One qubit and two modes with transverse and tilted coupling

With Pauli matrices X, Y, Z and untruncated oscillators a and b, in units of a's quantum,
H = Z + a†a + 0.5b†b + 0.8X(a + a†) + (X + 0.5Z)(b + b†).
Bound the ground energy E from below, by sums of squares and by constraints on the ground state's moments.

Bounds are rounded outwards (lower ones down, upper ones up). Gaps and percentages come from the printed numbers, unless stated otherwise.

H is real. A Ritz state with up to 25 quanta gives E ≤ −3.48420493, which is S ≈ 2.48 below the uncoupled level at −1.000. Dropping the squares A†A with A = 0.8X + a and 0.5A†A with A = 2X + Z + b leaves −3.14 + Z, so E ≥ −4.1400, a gap of 0.26 S.

Any other squares A†A may be dropped too, if what remains acts on the qubit alone. Letting A combine a, a†, b, b† and qubit operators of the same symmetry gives −3.5823, closing 85% of that gap. Further terms in A, the best pair first, with the runners-up in brackets:
Zb and Zb†: −3.5149, 95% closed (in their place, the pair with iYa would reach about −3.5206 and that with iYb −3.5206).
iYb and iYb†: −3.4878, 99% closed (in their place, the pair with Xa would reach about −3.5006 and that with Xb −3.5015).
Xa and Xa†: −3.4857, 99.8% closed (in their place, the pair with iYa would reach about −3.4862 and that with Xb −3.4862).

Pruned and rounded, such a certificate is H = R + Σ Qᵢⱼvᵢ†vⱼ, with Q positive semidefinite and given by its lower triangle:
v = (1, X, iY, a, a†, Zb, Zb†),
Q = [0.565; 0, 0.767; 0.953, −0.5, 2.153; 0.038, 0.73, −0.167, 0.976; −0.038, 0.07, −0.167, 0, 0.024; 0.512, −0.042, 0.917, 0.023, −0.045, 0.47; −0.012, −0.042, 0.083, 0.045, −0.023, 0, 0.03].
Expanding reproduces H's terms with oscillators, here up to adjoints:
Xa: 0.73 + 0.07 = 0.8
Xb: 0.917 + 0.083 = 1
Zb: 0.512 − 0.012 = 0.5
a†a: 0.976 + 0.024 = 1
b†b: 0.47 + 0.03 = 0.5
a: 0.038 − 0.038 = 0
iYa: 0.167 − 0.167 = 0
iYb: 0.042 − 0.042 = 0
Zab: 0.045 − 0.045 = 0
Zb†a: 0.023 − 0.023 = 0
What remains is R = −3.539, so E ≥ −3.539. This short version closes 92% of the first gap.

Allowing every A that is linear in the oscillators is the same as minimizing ⟨H⟩ over moments of degree 2 with all ⟨A†A⟩ ≥ 0, and gives −3.484225. An eigenstate also has ⟨[H, O]⟩ = 0, which that optimum violates. Of the most violated cases, these four gain most, with shares from unrounded bounds:
[H, Xb] = −1 + 0.5iY − 0.5Xb + 2iYb + i(Yb² + Yb†b) has the mean −0.0094. Imposed alone, it closes 25% of what is left.
[H, Zb] = −0.5 − iY − 0.5Zb − 1.6i(Yab + Ya†b) − 2i(Yb² + Yb†b) has the mean 0.016. Imposed alone, it closes 17% of what is left.
[H, iYb] = 0.5X − Z + 2Xb − 0.5iYb − 1.6(Zab + Za†b) + Xb² + Xb†b − 2(Zb² + Zb†b) has the mean 0.019. Imposed alone, it closes 4.2% of what is left.
[H, Xa] = −0.8 − Xa + 2iYa + i(Yab + Yb†a) has the mean 0.0019. Imposed alone, it closes 2.8% of what is left.
A ground state has ⟨O†[H, O]⟩ ≥ 0 as well, since O cannot lower its energy. The cases that limit the fourth moments are
O = a²: ⟨1.6Xa†²a + 2a†²a²⟩ ≤ 0.
O = ab: ⟨Xa†b†a + 0.5Za†b†a + 0.8Xa†b†b + 1.5a†b†ab⟩ ≤ 0.
O = b²: ⟨2Xb†²b + Zb†²b + b†²b²⟩ ≤ 0.

In the table O runs over the products whose commutator fits the degree, and ⟨Oᵢ†[H, Oⱼ]⟩ is a positive matrix.
constraints | moments | lower bound | gap/S | time
degree 2: squares | 32 | −3.484225 | 8.1e-6 | 9 ms
and [H, O] | 32 | −3.4842077 | 1.1e-6 | 10 ms
and O†[H, O] | 32 | −3.4842077 | 1.1e-6 | 10 ms
degree 4: squares alone | 145 | −3.484225 | 8.1e-6 | 40 ms
and O†[H, O] for O = a², ab, b² | 145 | −3.48420592 | 4.0e-7 | 40 ms
and [H, O] | 145 | −3.48420511 | 7.3e-8 | 50 ms
and O†[H, O] | 145 | −3.48420495* | 8.1e-9 | 80 ms
*Proved, but the solver was too inaccurate to tell whether these constraints give more.
Squares of degree 4 alone gain nothing, as their quartic terms cannot cancel. The solver's residuals are bounded with the ground state's ‖aᵏψ‖ ≤ 0.8ᵏ and ‖bᵏψ‖ ≤ 3ᵏ, which follow from taking those powers for O. Maximizing ⟨H⟩ under the last row's constraints gives E ≤ −2.75 with no trial state.

With ⟨H⟩ held below the Ritz bound, the sixth row encloses these moments of the equal mixture of ground states:
moment | first row's optimum (uncertified) | proved
⟨Z⟩ | −0.510 | [−0.5096, −0.5095]
⟨Xa⟩ | −0.606 | [−0.6056, −0.6055]
⟨Xb⟩ | −1.913 | [−1.9132, −1.9131]
⟨Zb⟩ | −1.128 | [−1.1276, −1.1275]
⟨a²⟩ | 0.484 | [0.4844, 0.4845]
⟨a†a⟩ | 0.472 | [0.4722, 0.4723]
⟨b†b⟩ | 4.951 | [4.9515, 4.9517]